Building the Kantorovich potential of three atoms on 7 sites of a square lattice

A finite lattice model has three atoms, at most one per site. The sites are A (0,0), B (1,0), C (2,0), D (0,1), E (1,1), F (2,1), G (0,2):

  A B C
  D E F
  G

The soft-core pair energy 200/(1 + r⁶/8) is rounded to w = 178, 100, 22, 12, 3 at squared distances r² = 1, 2, 4, 5, 8. The mean occupations are ρ = A 0.4, B 0.55, C 0.3, D 0.5, E 0.65, F 0.35, G 0.25. A plan is a mixture of configurations (lists of occupied sites) with these means, and V is the least mean repulsion of any plan. No quantum state with these occupations has less.

The pair energies are
    B   C   D   E   F   G
A 178  22 178 100  12  22
B     178 100 178 100  12
C          12 100 178   3
D             178  22 178
E                 178 100
F                      12

Given any potential u on the sites, call a configuration's repulsion minus its sum of u its net energy. If c is the lowest of the 35 net energies, averaging gives V ≥ c + Σ u_i ρ_i. Start from the Hartree potential Σ_{j≠i} w_ij ρ_j, rounded: u = A 268, B 328, C 241, D 298, E 344, F 243, G 175. The lowest is BDF, with c = 222 − 328 − 298 − 243 = −647, so V ≥ −647 + 861.3 = 214.3.

If every lowest configuration has at most k atoms in a set S, but ρ(S) > k, raising u on S by δ gains δ(ρ(S) − k), until a fuller configuration ties. Each step scans many sets for an S with a large gain. It lists the configurations that are lowest, then one that ties with them soonest and its present net energy.
1. S = ABDEG has ρ = 2.35 but gets 2 from BDF. AEG has 3 there, at 222 − 268 − 344 − 175 = −565, so δ = 82. Now u = (350, 410, 241, 380, 426, 243, 257), c = −811, V ≥ 243.
2. S = DE has ρ = 1.15 but gets 1 from AEG, BDF. BDE has 2 there, at 456 − 410 − 380 − 426 = −760, so δ = 51. Now u = (350, 410, 241, 431, 477, 243, 257), c = −862, V ≥ 250.65.
3. S = ABC has ρ = 1.25 but gets 1 from AEG, BDE, BDF. ACE has 2 there, at 222 − 350 − 241 − 477 = −846, so δ = 16. Now u = (366, 426, 257, 431, 477, 243, 257), c = −878, V ≥ 254.65.
4. S = BCG has ρ = 1.1 but gets 1 from ACE, AEG, BDE, BDF. BEG has 2 there, at 290 − 426 − 477 − 257 = −870, so δ = 8. Now u = (366, 434, 265, 431, 477, 243, 265), c = −886, V ≥ 255.45.
5. S = CDG has ρ = 1.05 but gets 1 from ACE, AEG, BDE, BDF, BEG. CDE has 2 there, at 290 − 265 − 431 − 477 = −883, so δ = 3. Now u = (366, 434, 268, 434, 477, 243, 268), c = −889, V ≥ 255.6.

The lowest configurations can now be mixed into ρ, and such a plan attains the bound:
probability | configuration | repulsion | sum of u
0.35 | BDF | 100 + 100 + 22 = 222 | 1111
0.25 | ACE | 22 + 100 + 100 = 222 | 1111
0.15 | AEG | 100 + 22 + 100 = 222 | 1111
0.1 | BDE | 100 + 178 + 178 = 456 | 1345
0.1 | BEG | 178 + 12 + 100 = 290 | 1179
0.05 | CDE | 12 + 100 + 178 = 290 | 1179
Hence V = 0.35·222 + 0.25·222 + 0.15·222 + 0.1·456 + 0.1·290 + 0.05·290 = 255.6, which is 175.05 below the mean field, Σ_{i<j} w_ij ρ_i ρ_j ≈ 430.65. Relative to that 175.05, the gap was 24% initially, 7.2% after step 1, 0.54% after step 3 and 0.086% after step 4.

A state with this density exceeds V by its mean net energy above c. The next configurations are ABG (33 above), ACD (33 above), ACG (34 above), BCD (43 above), BDG (43 above) and ADF (58 above), which ties with one other. So any state with this density, quantum or classical, whose repulsion is at most 258.9 has at least 90% of its probability on the six lowest ones.